Error bounds on the quadrupole moment Θ_zz of SiN⁺

SiN⁺ has a bond of 1.56 Å, with z pointing from Si to N. Ĥ is the Coulomb Hamiltonian of 8 electrons (12 more are frozen) in 8 orbitals: 5σ² 6σ² 2π⁴ of Hartree–Fock (RHF) in cc-pVTZ, and the 4 virtual combinations closest to the STO-3G space. Its rounded integrals define a finite-basis problem, not the continuum one. Energies are in mEh, with totals counted from E(RHF) = −342.864 Eh. The Fock levels are 5σ −1358 (77% on N), 6σ −787 (78% on Si), 2π −738 (82% on N), 7σ −316 (63% on N), 3π −116 (82% on Si) and 8σ 308 (62% on Si). Percentages are uncertified weights of orbitals on atoms and, below, of vectors in excitations i → a of the RHF determinant (only the largest are listed).

ψ is the lowest of 492 ¹A₁ states (in C₂v), and A is the quadrupole moment Θ_zz, ½Σq(3z² − r²) over all charges q, about the centre of nuclear charge (in ea₀²). Operators are projected on these states. Enclose ⟨A⟩ in ψ from the means E, a and standard deviations σ, Δ of Ĥ, A in trial states φ: configuration interaction with at most a given number of unpaired electrons, the seniority. A sharp floor under the second level may be used. Bounds are rounded outwards. Widths are taken from the printed bounds; other table entries, intermediate steps and diagnostics use unrounded values.

As an exception, ratios quoted in the text come from the printed numbers. Bounds on sin θ are rounded up, and the worst-case cos θ down.

The one-electron matrix of A has the rounded eigenvalues −7.34, −4.93, −3.29 (×2), −1.61, 0.29 (×2), 0.97, and the nuclei and frozen electrons add 23.17. Filling the unrounded ones from either end with 4 pairs gives A₋ = −14.6 ≤ A ≤ A₊ = 23.1. Shell by shell, RHF gives 23.173 (nuclei and frozen electrons) − 2×2.306 (5σ) − 2×3.169 (6σ) − 4×2.092 (2π) ≈ 3.85. The determinant's Δ² = 2×2.97² (6σ → 8σ) + 4×1.69² (2π → 3π) + 2×2.30² (5σ → 7σ) + … ≈ 6.32², and its σ² = 364² is 24% 6σ 2π → 7σ 3π, 22% 2π² → 3π² and 9.7% 6σ² → 7σ². The second ¹A₁ level (91% 2π² → 7σ²), rounded down, is β = −46. A verified Cholesky factorization of Ĥ − β plus a rank-one term proves that only ψ lies below it (this step needs the whole matrix, and is not timed below).

Write ψ = φ cos θ + χ sin θ, with χ ⊥ φ. Any admixture of levels above β adds to the spread of φ's energy, so (Temple, Eckart) tan θ ≤ σ/(β − E), which for seniority 4 is 74.03/(−46 + 148.0): at worst, sin θ = 0.5874 and cos θ = 0.8092. If B ⪰ 0 has mean b in φ, Cauchy–Schwarz gives ⟨B⟩ ≥ ⟨ψ|B|φ⟩²/b ≥ (b cos θ − Δ sin θ)²/b for a positive bracket (Weinhold). Here a = 4.25 and Δ = 5.078. For B = A + 14.6 the bracket is 18.85×0.8092 − 5.078×0.5874 = 12.27, so ⟨A⟩ ≥ −14.6 + 12.27²/18.85 ≈ −6.7. For B = 23.1 − A the bracket is 18.85×0.8092 − 5.078×0.5874 = 12.27, so ⟨A⟩ ≤ 23.1 − 12.27²/18.85 ≈ 15.2.

The same steps for each trial state, with the milliseconds taken to find it, give:
φ | dimension | ms | E | σ | a | Δ | sin θ ≤ | lower | upper
RHF | 1 | <0.1 | 0.0 | 364 | 3.854 | 6.32 | no bound, as E > β | – | –
seniority 0 | 70 | 0.4 | −60.2 | 266 | 3.64 | 6.11 | 0.999 | A₋ | A₊
seniority 2 | 230 | 2 | −76.4 | 253 | 3.86 | 5.86 | 0.993 | A₋ | A₊
seniority 4 | 398 | 8 | −148.0 | 74.0 | 4.25 | 5.08 | 0.588 | −6.7 | 15.2
seniority 6 | 478 | 12 | −151.0 | 41.9 | 4.30 | 5.03 | 0.371 | −1.6 | 10.2

Every interval contains the RHF value, 3.85, so the direction of the correlation shift is not decided. The sign of ⟨A⟩ is left open. The width at seniority 6 is 26 times 0.450, the distance from RHF's 3.854 to the uncertified true 4.304.

Diagonalization (uncertified) gives E₀ = −151.73 and ⟨A⟩ = 4.304, and locates the slack. For some of the trial states, the table compares the bound on sin θ that an exact E₀ would allow with the true value, and then shows what the error χ is made of and how much it changes ⟨A⟩:
φ | E − E₀ | Eckart's √((E − E₀)/(β − E₀)) | true sin θ | χ | cosine of χ and (A − a)φ | linear term, sin 2θ ⟨χ, Aφ⟩ | ⟨A⟩ − a
seniority 4 | 3.7 | 0.19 | 0.063 | 68% triples | 0.085 | 0.055 | 0.053
seniority 6 | 0.75 | 0.085 | 0.019 | 92% quadruples | 0.040 | 0.0077 | 0.0073

At seniority 6, the bound on sin θ is 20 times the truth: it allows for an error only 106 above E₀, while the root-mean-square excitation is 2220. For seniority 6, (A − a)φ is 73% singles and χ mainly quadruples, and taking the two as parallel overstates the linear term 25-fold.

With seniority 6's sin θ ≤ 0.371, other observables are bounded too:
observable | range | RHF | a | Δ | lower | upper
dipole moment μ_z, Σqz over all charges q, about the centre of nuclear charge (in D) | [−24.6, 36.7] | −3.4 | −3.9 | 5.72 | −10.5 | 5.6
kinetic energy, ½Σp² over the 8 active electrons (in Eh) | [13.28, 20.17] | 14.36 | 14.41 | 0.883 | 13.73 | 15.79

Varying Si–N, with new orbitals, seniority 6 gives:
Si–N | β − E | σ | sin θ ≤ | range | a | Δ | lower | upper
1.40 Å | 178 | 37.7 | 0.208 | [−13.9, 20.5] | 3.4 | 4.51 | 0.8 | 5.9
1.56 Å | 105 | 41.9 | 0.371 | [−14.6, 23.1] | 4.3 | 5.03 | −1.6 | 10.2
1.80 Å | 30 | 41.3 | 0.811 | [−15.7, 27.7] | 5.3 | 6.01 | −13.1 | 24.7
2.10 Å | 7 | 3.18 | 0.412 | [−17.5, 34.3] | 0.2 | 5.87 | −6.9 | 10.3
2.50 Å | 8 | 1.18 | 0.152 | [−20.5, 44.3] | 2.3 | 6.76 | −0.3 | 5.3